Weighted Anderson clusters for the spin-3/2 Heisenberg chain with biquadratic and bicubic exchange

Each site n ∈ ℤ has a spin Sₙ of length 3/2 (ħ = 1), and

H = Σₙ [Sₙ·Sₙ₊₁ + 0.2 (Sₙ·Sₙ₊₁)² + 0.05 (Sₙ·Sₙ₊₁)³].

Bound the ground-state energy per site, e, by sharing each coupling among its copies in a finite cluster, equally and then optimally.

Gaps come from the printed, rounded bounds.

If the translates of K add up to H, then e is at least K's lowest level. All bounds are verified and rounded outwards. On S₁S₂, equal shares give

K = S₁·S₂ + (1/5) (S₁·S₂)² + (1/20) (S₁·S₂)³.

The sectors of K begin at −915/256 ≈ −3.574 for total spin 0 (1 multiplet), −583/256 ≈ −2.277 for 1 (1), −843/1280 ≈ −0.659 for 2 (1) and 981/256 ≈ 3.832 for 3 (1). So e ≥ −915/256.

On S₁…S₅, equal shares give

K = (1/4) (S₁·S₂ + S₂·S₃ + S₃·S₄ + S₄·S₅) + (1/20) [(S₁·S₂)² + (S₂·S₃)² + (S₃·S₄)² + (S₄·S₅)²] + (1/80) [(S₁·S₂)³ + (S₂·S₃)³ + (S₃·S₄)³ + (S₄·S₅)³].

The lowest sectors of K begin at −2.379 for total spin ½ (20 multiplets), −2.617 for 3/2 (34), −2.174 for 5/2 (36) and −1.591 for 7/2 (30). So e ≥ −2.617.

The lowest multiplet has ⟨S₁·S₂⟩ = −3.14, ⟨S₂·S₃⟩ = −2.72, ⟨S₃·S₄⟩ = −2.72 and ⟨S₄·S₅⟩ = −3.14; ⟨(S₁·S₂)²⟩ = 10.45, ⟨(S₂·S₃)²⟩ = 8.65, ⟨(S₃·S₄)²⟩ = 8.65 and ⟨(S₄·S₅)²⟩ = 10.45; ⟨(S₁·S₂)³⟩ = −35.75, ⟨(S₂·S₃)³⟩ = −28.20, ⟨(S₃·S₄)³⟩ = −28.20 and ⟨(S₄·S₅)³⟩ = −35.75. To first order, moving part of a positive coupling to a copy with a higher mean raises the level, though the joint optimum need not follow this for every copy. Optimizing and rounding gives

K = 0.13 S₁·S₂ + 0.37 S₂·S₃ + 0.37 S₃·S₄ + 0.13 S₄·S₅ + 0.03 (S₁·S₂)² + 0.07 (S₂·S₃)² + 0.07 (S₃·S₄)² + 0.03 (S₄·S₅)² + 0.01 (S₁·S₂)³ + 0.015 (S₂·S₃)³ + 0.015 (S₃·S₄)³ + 0.01 (S₄·S₅)³.

The lowest sectors of K begin at −2.409 for total spin ½, −2.583 for 3/2, −2.257 for 5/2 and −1.806 for 7/2. So e ≥ −2.583.

Matrix-product states of bond dimension χ give e ≤ −2.402 (χ = 2), −2.475 (χ = 4), −2.502 (χ = 8), −2.507 (χ = 16) and −2.509 (χ = 32 to 48). The table has each cluster's lower bound with equal shares, that level's total spin, and the bound with optimized shares. A gap is the distance to −2.509 as a fraction of that bound's depth below the infinite-temperature energy of 105/128.

cluster | states | equal shares | total spin | gap | optimized | gap | time
S₁S₂ | 16 | −915/256 | 0 | 32% | −915/256 | 32% | 0.01 s
S₁S₂S₃ | 64 | −2.690 | 3/2 | 5.4% | −2.690 | 5.4% | 0.02 s
S₁…S₄ | 256 | −2.764 | 0 | 7.7% | −2.690 | 5.4% | 0.06 s
S₁…S₅ | 1024 | −2.617 | 3/2 | 3.2% | −2.583 | 2.2% | 0.3 s
S₁…S₆ | 4096 | −2.642 | 0 | 4.0% | −2.583 | 2.2% | 5 s
S₁…S₇ | 16384 | −2.586 | 3/2 | 2.3% | −2.549 | 1.2% | 4 s

So −2.549 ≤ e ≤ −2.509. The lower bound comes from the row S₁…S₇, by a separate certificate that is not printed. Optimized, S₁…S₅ already beats the −2.586 of seven spins with equal shares. On S₁…S₆ optimizing gains 0.059. With the rest kept equal, reweighting Sₙ·Sₙ₊₁ alone recovers 99% of the unrounded gain; (Sₙ·Sₙ₊₁)² alone, 94%; (Sₙ·Sₙ₊₁)³ alone, 92% (separate gains need not add up).

On S₁…S₇, the rounded shares below, listed from left to right, prove e ≥ −2.550. This cluster's −2.549 in the table above uses the shares before rounding. At the optimum, some state of the lowest level gives all copies of a term one mean. The means are uncertified.

term | copies' means at equal shares | new shares | common mean at the optimum | trial state
Sₙ·Sₙ₊₁ | −3.17, −2.68, −2.84, −2.84, −2.68, −3.17 | 0.05, 0.193, 0.256, 0.256, 0.195, 0.05 | −2.865 | −2.827
(Sₙ·Sₙ₊₁)² | 10.60, 8.52, 9.09, 9.09, 8.52, 10.60 | 0.01, 0.038, 0.052, 0.05, 0.04, 0.01 | 9.192 | 9.013
(Sₙ·Sₙ₊₁)³ | −36.35, −27.67, −30.04, −30.04, −27.67, −36.35 | 0.004, 0.008, 0.013, 0.012, 0.009, 0.004 | −30.433 | −29.699

Periodic rings have the uncertified energies per site −2.5820 for 6 sites (below [−2.549, −2.509]), −2.3509 for 7 (above) and −2.5483 for 8 (inside).